Order of two Bloch levels at k = (1/2, −1/2) in an oblique lattice with plane group p2

A particle in the infinite continuum has H = −∇² + V, with

V = −0.2 C₁ − 0.3 C₂
C₁ = cos x
C₂ = cos(x − y)

The coordinates are the phases bᵢ·r of the cell's reciprocal basis, so ∇² = ∂x² + 0.5∂x∂y + 2∂y², with energies in units of ħ²b₁²/2m. Reciprocal vectors G = (h, j) have integer entries, and |G|² = h² + 0.5hj + 2j².

At Bloch vector k = (1/2, −1/2), sector A is odd under (x, y) → (−x, −y). Sector B is even under (−x, −y). Bound their lowest levels, E_A and E_B, and Δ = E_B − E_A.

Bounds are rounded outwards (lower ones down, upper ones up). Percentages and bounds on Δ come from the printed numbers.

Term by term, V ≥ v = −(0.2×1 + 0.3×1) = −0.5.

Sector A has symmetrized waves of kinetic energy 0.625, 0.875, 2.375, …, of which six are needed.

function | kinetic energy t | mean square
f₁ = sin(x/2 − y/2) | 0.625 | 1/2
f₂ = sin(x/2 + y/2) | 0.875 | 1/2
f₃ = sin(3x/2 − y/2) | 2.375 | 1/2
f₄ = sin(3x/2 + y/2) | 3.125 | 1/2
f₅ = sin(x/2 − 3y/2) | 4.375 | 1/2
f₆ = sin(3x/2 − 3y/2) | 5.625 | 1/2

C₁f₁ = −(1/2) f₂ + (1/2) f₃
C₂f₁ = −(1/2) f₁ + (1/2) f₆
Vf₁ = 0.15 f₁ + 0.1 f₂ − 0.1 f₃ − 0.15 f₆
C₁f₂ = −(1/2) f₁ + (1/2) f₄
C₂f₂ = (1/2) f₃ − (1/2) f₅
Vf₂ = 0.1 f₁ − 0.15 f₃ − 0.1 f₄ + 0.15 f₅

So f₁ has energy θ = 0.625 + 0.15 = 0.775, and squared couplings (after normalization) w₂ = 0.1² = 0.01, w₃ = 0.1² = 0.01 and w₆ = 0.15² = 0.0225. Orthogonal to f₁ and f₂, H ≥ t + v ≥ 2.375 − 0.5 = 1.875. So E = 0.705 is a lower bound if the Schur complement of H − E on f₁ and f₂ is nonnegative. Each other function lowers that by at most the product of its couplings over t + v − E, which leaves 1/2 × [[a, b], [b, c]], with
a = 0.07 − 0.01/1.17 − 0.0225/4.42 ≥ 0.0563
c = 0.17 − 0.0225/1.17 − 0.01/1.92 − 0.0225/3.17 ≥ 0.1384
|b| = |0.1 − 0.015/1.17| ≤ 0.0872
As a > 0 and ac ≥ b², E_A ≥ 0.705. From above, f₁ + u f₂ has energy (0.775 + 0.2 u + 0.875 u²)/(1 + u²), and u = −0.62 gives E_A ≤ 0.714.

Sector B starts at t = 0.625, 0.875, 2.375, …, of which six are needed.

function | t | mean square
g₁ = cos(x/2 − y/2) | 0.625 | 1/2
g₂ = cos(x/2 + y/2) | 0.875 | 1/2
g₃ = cos(3x/2 − y/2) | 2.375 | 1/2
g₄ = cos(3x/2 + y/2) | 3.125 | 1/2
g₅ = cos(x/2 − 3y/2) | 4.375 | 1/2
g₆ = cos(3x/2 − 3y/2) | 5.625 | 1/2

C₁g₁ = (1/2) g₂ + (1/2) g₃
C₂g₁ = (1/2) g₁ + (1/2) g₆
Vg₁ = −0.15 g₁ − 0.1 g₂ − 0.1 g₃ − 0.15 g₆
C₁g₂ = (1/2) g₁ + (1/2) g₄
C₂g₂ = (1/2) g₃ + (1/2) g₅
Vg₂ = −0.1 g₁ − 0.15 g₃ − 0.1 g₄ − 0.15 g₅

Here θ = 0.625 − 0.15 = 0.475, and w₂ = 0.1² = 0.01, w₃ = 0.1² = 0.01 and w₆ = 0.15² = 0.0225. Keeping g₁ and g₂, with E = 0.433 below 2.375 − 0.5:
a = 0.042 − 0.01/1.442 − 0.0225/4.692 ≥ 0.0302
c = 0.442 − 0.0225/1.442 − 0.01/2.192 − 0.0225/3.442 ≥ 0.4152
|b| = |−0.1 − 0.015/1.442| ≤ 0.1105
As a > 0 and ac ≥ b², E_B ≥ 0.433. From above, g₁ + u g₂ has energy (0.475 − 0.2 u + 0.875 u²)/(1 + u²), and u = 0.24 gives E_B ≤ 0.452.

So far −0.281 ≤ Δ ≤ −0.253, which already puts B lower. Now let P project on a sector's n functions of least kinetic energy, listed above or not. Ritz's upper bound ignores the rest. Schur's lower bound keeps the couplings to them, but lowers V to −0.5 among them. Aronszajn's lowers W = V + 0.5 ≥ 0 to WP(PWP)⁻¹PW, and also bounds the second level, which Temple's inequality needs.

sector | n | Ritz (upper) | Schur | Aronszajn | Temple | (upper − best lower)/splitting | time
A | 1 | 0.78 | 0.35 | 0.36 | −3.41 | 156% | 3 ms
A | 3 | 0.7132 | 0.7060 | 0.7061 | 0.5808 | 2.6% | 3 ms
A | 7 | 0.7068848 | 0.7068788 | 0.7068788 | 0.7066311 | 0.0022% | 3 ms
A | 16 | 0.7068803 | 0.7068791 | 0.7068791 | 0.7068010 | 0.00045% | 4 ms
B | 1 | 0.48 | 0.31 | 0.33 | −0.25 | 56% | 3 ms
B | 3 | 0.4423 | 0.4370 | 0.4371 | 0.3889 | 1.9% | 3 ms
B | 7 | 0.437562 | 0.437524 | 0.437525 | 0.436962 | 0.014% | 3 ms
B | 16 | 0.4375286 | 0.4375273 | 0.4375273 | 0.4374874 | 0.00048% | 4 ms

Hence −0.2693530 ≤ Δ ≤ −0.2693505, and B is lower. Among all the levels at this k (uncertified), E_A is band 2 and E_B is band 1.

First-order perturbation theory gives Δ = −0.3. Second order gives 0.775 − 0.01/0.25 − 0.01/1.75 − 0.0225/5 ≈ 0.72479 for A, which is provably too high, by about 6.6% of |Δ|. For B it gives 0.475 − 0.01/0.25 − 0.01/1.75 − 0.0225/5 ≈ 0.42479, which is provably too low, by about 4.7% of |Δ|.

Against E_B ≈ 0.43752738 (from a more precise calculation), at n = 7 the Ritz value, 0.43756178, is 0.00003440 too high and the Schur bound, 0.43752486, is 0.00000252 too low. The omitted part of the state has mean kinetic energy 7.7 and mean potential −0.01 (uncertified), where the bound assumes −0.5. Giving every omitted function the least of their kinetic energies, 6.125, makes the Schur bound 0.43751065, which multiplies its error by 6.6.